Masses 1, 2, 10, 10 and 10 with charges 1, 1, 2, 2 and 3 in a 3D trap, at coupling 0.2

In the 3D continuum (ħ = 1), with no exchange symmetry imposed,
H = p₁²/2 + p₂²/4 + p₃²/20 + p₄²/20 + p₅²/20 + r₁²/2 + r₂²/2 + r₃² + r₄² + 3r₅²/2 + 0.2/r₁₂ + 0.4/r₁₃ + 0.4/r₁₄ + 0.6/r₁₅ + 0.4/r₂₃ + 0.4/r₂₄ + 0.6/r₂₅ + 0.8/r₃₄ + 1.2/r₃₅ + 1.2/r₄₅.
Bound the lowest energy E.

Final and intermediate bounds are rounded outwards (lower ones down, upper ones up), with their coefficients rounded in the safe direction. Gaps come from the printed bounds.

1. No repulsion. Dropping the positive repulsion leaves independent oscillators, so E ≥ (3/2)(1 + √2/2 + √5/5 + √5/5 + √30/10) ≥ 4.723.

2. Tangents. By convexity in r², g/r ≥ 3g/(2d) − gr²/(2d³):
d = 2: 0.2/r₁₂ ≥ 0.15 − 0.025r₁₂²/2
d = 1.6: 0.4/r₁₃ ≥ 0.375 − 0.098r₁₃²/2
d = 1.6: 0.4/r₁₄ ≥ 0.375 − 0.098r₁₄²/2
d = 1.6: 0.6/r₁₅ ≥ 0.5625 − 0.147r₁₅²/2
d = 1.5: 0.4/r₂₃ ≥ 0.4 − 0.119r₂₃²/2
d = 1.5: 0.4/r₂₄ ≥ 0.4 − 0.119r₂₄²/2
d = 1.5: 0.6/r₂₅ ≥ 0.6 − 0.178r₂₅²/2
d = 1.3: 0.8/r₃₄ ≥ 0.9230 − 0.365r₃₄²/2
d = 1.2: 1.2/r₃₅ ≥ 1.5 − 0.695r₃₅²/2
d = 1.2: 1.2/r₄₅ ≥ 1.5 − 0.695r₄₅²/2
The potential is then at least 6.7855 + Σ Kᵢⱼrᵢ·rⱼ/2, with K = [0.632, 0.025, 0.098, 0.098, 0.147; 0.025, 0.559, 0.119, 0.119, 0.178; 0.098, 0.119, 0.723, 0.365, 0.695; 0.098, 0.119, 0.365, 0.723, 0.695; 0.147, 0.178, 0.695, 0.695, 1.285].

3. A sum of squares. For symmetric B and the mass matrix M, Σ ‖(∇ⱼ + (Br)ⱼ)ψ‖²/(2mⱼ) ≥ 0 says that the kinetic energy plus r·BM⁻¹Br/2 is at least (3/2)Σ Bᵢᵢ/mᵢ. B = [0.78, 0.02, 0.08, 0.08, 0.12; 0.02, 1.04, 0.12, 0.12, 0.18; 0.08, 0.12, 2.33, 0.48, 1.13; 0.08, 0.12, 0.48, 2.33, 1.13; 0.12, 0.18, 1.13, 1.13, 3.14] leaves
K − BM⁻¹B = [0.02068, −0.00508, −0.00164, −0.00164, −0.00416; −0.00508, 0.01168, 0.00094, 0.00094, −0.00164; −0.00164, 0.00094, 0.01578, 0.00003, 0.00225; −0.00164, 0.00094, 0.00003, 0.01578, 0.00225; −0.00416, −0.00164, 0.00225, 0.00225, 0.01306],
which is diagonally dominant, hence nonnegative. Dropping it, E ≥ 6.7855 + (3/2)(0.78 + 1.04/2 + 2.33/10 + 2.33/10 + 3.14/10) ≥ 9.905.

4. A Gaussian trial state. In exp(−r·Cr/20), ⟨pᵢ²⟩ = 0.15Cᵢᵢ, and each Cartesian component has the covariance 5C⁻¹. A component of rᵢⱼ has the variance σ² = 5(C⁻¹ᵢᵢ + C⁻¹ⱼⱼ − 2C⁻¹ᵢⱼ), and ⟨1/rᵢⱼ⟩ = √(2/π)/σ. Take C = [7, 0, 1, 1, 1; 0, 10, 1, 1, 2; 1, 1, 22, 7, 10; 1, 1, 7, 22, 10; 1, 2, 10, 10, 32], whose leading minors are 7, 70, 1523, 29940, 745980, with C⁻¹ = [107700, 930, −3270, −3270, −1380; 930, 75645, −1275, −1275, −3960; −3270, −1275, 41381, −8351, −10140; −3270, −1275, −8351, 41381, −10140; −1380, −3960, −10140, −10140, 29940]/745980.
Kinetic energy: 0.075(7 + 10/2 + 22/10 + 22/10 + 32/10) = 1.47
Trap: (15/2)(107700 + 75645 + 2·41381 + 2·41381 + 3·29940)/745980 ≤ 4.4106
Repulsion: √(298392/π)·(0.2/√181485 + 0.4/√155621 + 0.4/√155621 + 0.6/√140400 + 0.4/√119576 + 0.4/√119576 + 0.6/√113505 + 0.8/√99464 + 1.2/√91601 + 1.2/√91601) ≤ 5.7507
So E ≤ 1.47 + 4.4106 + 5.7507 ≤ 11.632.

Result: 9.905 ≤ E ≤ 11.632. The gap is 25.0% of the trial energy's rise above step 1, 6.909.

Second case. With no exchange symmetry imposed,
H = p₁²/2 + p₂²/4 + p₃²/20 + p₄²/20 + p₅²/20 + r₁²/2 + r₂²/2 + r₃² + r₄² + 3r₅²/2 + 0.5/r₁₂ + 1/r₁₃ + 1/r₁₄ + 1.5/r₁₅ + 1/r₂₃ + 1/r₂₄ + 1.5/r₂₅ + 2/r₃₄ + 3/r₃₅ + 3/r₄₅.

1. No repulsion. Dropping the positive repulsion leaves independent oscillators, so E ≥ (3/2)(1 + √2/2 + √5/5 + √5/5 + √30/10) ≥ 4.72.

2. Tangents. By convexity in r², g/r ≥ 3g/(2d) − gr²/(2d³):
d = 2: 0.5/r₁₂ ≥ 0.375 − 0.063r₁₂²/2
d = 2: 1/r₁₃ ≥ 0.75 − 0.125r₁₃²/2
d = 2: 1/r₁₄ ≥ 0.75 − 0.125r₁₄²/2
d = 2: 1.5/r₁₅ ≥ 1.125 − 0.188r₁₅²/2
d = 2: 1/r₂₃ ≥ 0.75 − 0.125r₂₃²/2
d = 1.8: 1/r₂₄ ≥ 0.833 − 0.172r₂₄²/2
d = 1.8: 1.5/r₂₅ ≥ 1.25 − 0.258r₂₅²/2
d = 1.7: 2/r₃₄ ≥ 1.764 − 0.408r₃₄²/2
d = 1.64: 3/r₃₅ ≥ 2.743 − 0.681r₃₅²/2
d = 1.64: 3/r₄₅ ≥ 2.743 − 0.681r₄₅²/2
The potential is then at least 13.083 + Σ Kᵢⱼrᵢ·rⱼ/2, with K = [0.499, 0.063, 0.125, 0.125, 0.188; 0.063, 0.382, 0.125, 0.172, 0.258; 0.125, 0.125, 0.661, 0.408, 0.681; 0.125, 0.172, 0.408, 0.614, 0.681; 0.188, 0.258, 0.681, 0.681, 1.192].

3. A sum of squares. B = [0.69, 0.05, 0.11, 0.11, 0.16; 0.05, 0.84, 0.12, 0.2, 0.3; 0.11, 0.12, 2.15, 0.61, 1.14; 0.11, 0.2, 0.61, 2, 1.15; 0.16, 0.3, 1.14, 1.15, 2.91] leaves
K − BM⁻¹B = [0.01667, −0.00082, −0.0025, −0.00301, −0.00165; −0.00082, 0.01226, −0.0031, 0.00068, 0.00002; −0.0025, −0.0031, 0.01228, −0.00035, −0.00159; −0.00301, 0.00068, −0.00035, 0.01244, −0.00079; −0.00165, 0.00002, −0.00159, −0.00079, 0.01238],
which is diagonally dominant, hence nonnegative. Dropping it, E ≥ 13.083 + (3/2)(0.69 + 0.84/2 + 2.15/10 + 2/10 + 2.91/10) ≥ 15.80.

4. A Gaussian trial state. Take C = [8, 0, 1, 1, 1; 0, 8, 1, 2, 4; 1, 1, 19, 8, 12; 1, 2, 8, 18, 12; 1, 4, 12, 12, 28], whose leading minors are 8, 64, 1200, 17129, 278146, with C⁻¹ = [35112, 616, −1144, −1320, −286; 616, 37718, 2198, −1354, −5772; −1144, 2198, 21204, −4710, −7342; −1320, −1354, −4710, 22769, −7499; −286, −5772, −7342, −7499, 17129]/278146.
Kinetic energy: 0.075(8 + 8/2 + 19/10 + 18/10 + 28/10) ≤ 1.388
Trap: (15/2)(35112 + 37718 + 2·21204 + 2·22769 + 3·17129)/278146 ≤ 5.721
Repulsion: √(111258.4/π)·(0.5/√71598 + 1/√58604 + 1/√60521 + 1.5/√52813 + 1/√54526 + 1/√63195 + 1.5/√66391 + 2/√53393 + 3/√53017 + 3/√54896) ≤ 12.263
So E ≤ 1.388 + 5.721 + 12.263 ≤ 19.38.

Result: 15.80 ≤ E ≤ 19.38. The gap is 24.4% of the trial energy's rise above step 1, 14.66.

Third case. With no exchange symmetry imposed,
H = p₁²/2 + p₂²/4 + p₃²/20 + p₄²/20 + p₅²/20 + r₁²/2 + r₂²/2 + r₃² + r₄² + 3r₅²/2 + 1/r₁₂ + 2/r₁₃ + 2/r₁₄ + 3/r₁₅ + 2/r₂₃ + 2/r₂₄ + 3/r₂₅ + 4/r₃₄ + 6/r₃₅ + 6/r₄₅.

1. No repulsion. As in the last case.

2. Tangents. By convexity in r², g/r ≥ 3g/(2d) − gr²/(2d³):
d = 2.43: 1/r₁₂ ≥ 0.617 − 0.070r₁₂²/2
d = 2.2335: 2/r₁₃ ≥ 1.343 − 0.180r₁₃²/2
d = 2.25: 2/r₁₄ ≥ 1.333 − 0.176r₁₄²/2
d = 2.2: 3/r₁₅ ≥ 2.045 − 0.282r₁₅²/2
d = 2.2: 2/r₂₃ ≥ 1.363 − 0.188r₂₃²/2
d = 2.2: 2/r₂₄ ≥ 1.363 − 0.188r₂₄²/2
d = 2.3: 3/r₂₅ ≥ 1.956 − 0.247r₂₅²/2
d = 2.1: 4/r₃₄ ≥ 2.857 − 0.432r₃₄²/2
d = 2.1: 6/r₃₅ ≥ 4.285 − 0.648r₃₅²/2
d = 2.1: 6/r₄₅ ≥ 4.285 − 0.648r₄₅²/2
The potential is then at least 21.447 + Σ Kᵢⱼrᵢ·rⱼ/2, with K = [0.292, 0.07, 0.18, 0.176, 0.282; 0.07, 0.307, 0.188, 0.188, 0.247; 0.18, 0.188, 0.552, 0.432, 0.648; 0.176, 0.188, 0.432, 0.556, 0.648; 0.282, 0.247, 0.648, 0.648, 1.175].

3. A sum of squares. B = [0.51, 0.06, 0.19, 0.18, 0.29; 0.06, 0.74, 0.24, 0.24, 0.27; 0.19, 0.24, 1.78, 0.73, 1.04; 0.18, 0.24, 0.73, 1.8, 1.04; 0.29, 0.27, 1.04, 1.04, 2.87] leaves
K − BM⁻¹B = [0.01484, 0.00049, −0.00122, 0.00057, 0.00429; 0.00049, 0.01079, −0.00052, −0.0004, 0.00229; −0.00122, −0.00052, 0.00881, −0.0005, 0.00098; 0.00057, −0.0004, −0.0005, 0.00935, 0.0018; 0.00429, 0.00229, 0.00098, 0.0018, 0.01444],
which is diagonally dominant, hence nonnegative. Dropping it, E ≥ 21.447 + (3/2)(0.51 + 0.74/2 + 1.78/10 + 1.8/10 + 2.87/10) ≥ 23.73.

4. A Gaussian trial state. Take C = [6, 0, 1, 1, 3; 0, 9, 2, 2, 2; 1, 2, 18, 8, 12; 1, 2, 8, 18, 12; 3, 2, 12, 12, 28], whose leading minors are 6, 54, 939, 13380, 216620, with C⁻¹ = [38240, 760, 640, 640, −4700; 760, 24940, −1800, −1800, −320; 640, −1800, 17866, −3796, −5970; 640, −1800, −3796, 17866, −5970; −4700, −320, −5970, −5970, 13380]/216620.
Kinetic energy: 0.075(6 + 9/2 + 18/10 + 18/10 + 28/10) ≤ 1.268
Trap: (15/2)(38240 + 24940 + 2·17866 + 2·17866 + 3·13380)/216620 ≤ 6.052
Repulsion: √(86648/π)·(1/√61660 + 2/√54826 + 2/√54826 + 3/√61020 + 2/√46406 + 2/√46406 + 3/√38960 + 4/√43324 + 6/√43186 + 6/√43186) ≤ 23.913
So E ≤ 1.268 + 6.052 + 23.913 ≤ 31.24.

Result: 23.73 ≤ E ≤ 31.24. The gap is 28.3% of the trial energy's rise above step 1, 26.52.